Certifying the spin gap of a C₉H₉ radical with one hexagon in the Hubbard model

The molecule is C₉H₉, with the SMILES [CH2]c1ccccc1C=C. Its nine carbons, numbered in that order, have one π orbital each, and the nine bonds are 1–2–…–9 and 2–7. The Hamiltonian is H = −t Σ hᵢⱼ + U Σ nᵢ↑nᵢ↓, where hᵢⱼ = Σσ (c†ᵢσ cⱼσ + h.c.) hops along a bond. Here t = 1 and U = 3, so energies are in units of t.

For nine π electrons in this finite lattice model, E(S) is the lowest energy with total spin S. Which spin lies lowest, and by how much?

Bounds are rounded outwards (lower ones down, upper ones up). Gaps and percentages come from the rounded numbers.

The Hückel levels are ±2.222, ±1.414, ±1.240, ±0.726 and 0, so nine free electrons leave an open shell, with one in the orbital at 0. That level is spanned by 2|1⟩ − |3⟩ + |5⟩ − |7⟩ + |9⟩. Atoms 1, 3, 5, 7 and 9 form one sublattice, against four in the other, so Lieb's theorem gives S = 1/2, but not the size of the gap. The table has the first four of the five possible spins.

S | multiplets | free electrons | E(S) ≤ (numerical eigenvector)
1/2 | 8,820 | −11.20 | −6.198
3/2 | 5,760 | −9.75 | −5.359
5/2 | 1,215 | −7.27 | −4.016
7/2 | 80 | −4.44 | −2.413

The trial states suggest Δ = E(3/2) − E(1/2) ≈ 0.839, but a positive lower bound on Δ needs a lower bound on E(3/2) above −6.198. We minimize ⟨H⟩ over moments for which ⟨A†B⟩ is a positive semidefinite matrix, and verify the dual solution in interval arithmetic. The sector enters as ⟨A†Z⟩ = 0 for Z = Σnᵢ − 9 and the total Sᶻ − S and S⁺, which annihilate a multiplet's top state. Moments are averaged over particle–hole conjugation. Rung 0 draws A and B from 1, cᵢσ, nᵢ, nᵢ↑nᵢ↓, cᵢ↑cᵢ↓ and the spins Sᵢ, and each later rung adds a family, all together with adjoints, spin-rotated images and i ↔ j.

rung | added | moments | seconds | E(1/2) ≥ | E(3/2) ≥ | Δ ≥ | Δ ≤
0 | – | 306 and 306 | 0.2 | −11.204 | −9.752 | −3.554 | 5.845
1 | nᵢ↓cᵢ↑ on the 9 atoms | 414 and 414 | 0.3 | −6.749 | −5.941 | 0.257 | 1.390
2 | Sᶻᵢcⱼ↑ + S⁻ᵢcⱼ↓ on the 9 bonds | 821 and 821 | 1.4 | −6.432 | −5.613 | 0.585 | 1.073
3 | Sᶻᵢcₖ↑ + S⁻ᵢcₖ↓ on the 11 pairs i, k two bonds apart | 1686 and 1686 | 7.5 | −6.351 | −5.566 | 0.632 | 0.992
4 | nᵢcⱼ↑ on the 9 bonds | 2538 and 2538 | 25 | −6.338 | −5.528 | 0.670 | 0.979
5 | c†ⱼ↓cᵢ↑cᵢ↓ on the 9 bonds | 3590 and 3590 | 50 | −6.297 | −5.491 | 0.707 | 0.938
6 | c†ᵢσ cⱼσ′ and cᵢσ cⱼσ′ on the 9 bonds | 3979 and 3979 | 74 | −6.296 | −5.489 | 0.709 | 0.937

Rung 1 is the first to prove Δ > 0, and the last bracket is 27% as wide as the expected gap. For the other spins, rung 1 without the condition on S⁺ gives E(S) ≥ −4.562 for all S ≥ 5/2. So the ground state is a doublet, and these bounds put every other spin at least 0.709 higher. The differences of each rung's two lower bounds, 0.808, 0.819, 0.785, 0.810, 0.806 and 0.807 from rung 1 on, are only estimates. At rung 3, a rotation-invariant mixture with only ⟨S²⟩ ≥ 15/4 has 821 moments and gives E(3/2) ≥ −6.366, a loss of 0.800. Keeping Sᶻ = 3/2 but dropping the condition on S⁺ gives −5.567, a loss of 0.001.

Some uncertified moments at rung 6, beside the trial states', are:

moment | S = 1/2, optimum | S = 1/2, trial | S = 3/2, optimum | S = 3/2, trial
⟨Sᶻ₁⟩ | 0.313 | 0.342 | 0.368 | 0.369
⟨Sᶻ₂⟩ | −0.062 | −0.078 | −0.013 | −0.039
⟨Sᶻ₃⟩ | 0.099 | 0.108 | 0.169 | 0.180
⟨Sᶻ₄⟩ | −0.037 | −0.056 | 0.132 | 0.139
⟨Sᶻ₅⟩ | 0.082 | 0.095 | 0.055 | 0.025
⟨Sᶻ₆⟩ | −0.038 | −0.056 | 0.186 | 0.203
⟨Sᶻ₇⟩ | 0.088 | 0.101 | 0.092 | 0.091
⟨Sᶻ₈⟩ | −0.036 | −0.046 | 0.146 | 0.136
⟨h₁₂⟩ | 1.025 | 1.017 | 0.880 | 0.911
⟨h₂₃⟩ | 0.990 | 0.985 | 1.089 | 1.128
⟨h₂₇⟩ | 0.911 | 0.929 | 0.827 | 0.793
⟨h₃₄⟩ | 1.197 | 1.216 | 0.855 | 0.790
⟨h₄₅⟩ | 1.095 | 1.102 | 1.126 | 1.178
⟨h₅₆⟩ | 1.163 | 1.170 | 1.026 | 1.038
⟨h₆₇⟩ | 1.091 | 1.103 | 0.813 | 0.768
⟨h₇₈⟩ | 0.803 | 0.756 | 1.074 | 1.133
electrons per orbital at −1.240 | 1.844 | 1.847 | 1.760 | 1.793
electrons per orbital at −0.726 | 1.748 | 1.776 | 1.176 | 1.119
electrons per orbital at 0.000 | 1.000 | 1.000 | 1.000 | 1.000
electrons per orbital at 0.726 | 0.252 | 0.224 | 0.824 | 0.881
electrons per orbital at 1.240 | 0.156 | 0.153 | 0.240 | 0.207

For other values of U the first rungs give these lower bounds on Δ.

U | E(1/2) ≤ | E(3/2) ≤ | difference | rung 1 | rung 2 | rung 3 | rung 4
1 | −9.201 | −7.979 | 1.222 | 1.076 | 1.152 | 1.163 | 1.184
2 | −7.536 | −6.517 | 1.019 | 0.628 | 0.844 | 0.872 | 0.909
4 | −5.158 | −4.472 | 0.686 | 0.000 | 0.390 | 0.457 | 0.490
8 | −2.925 | −2.564 | 0.361 | −0.289 | 0.086 | 0.192 | 0.204
16 | −1.521 | −1.337 | 0.184 | −0.211 | 0.011 | 0.101 | 0.104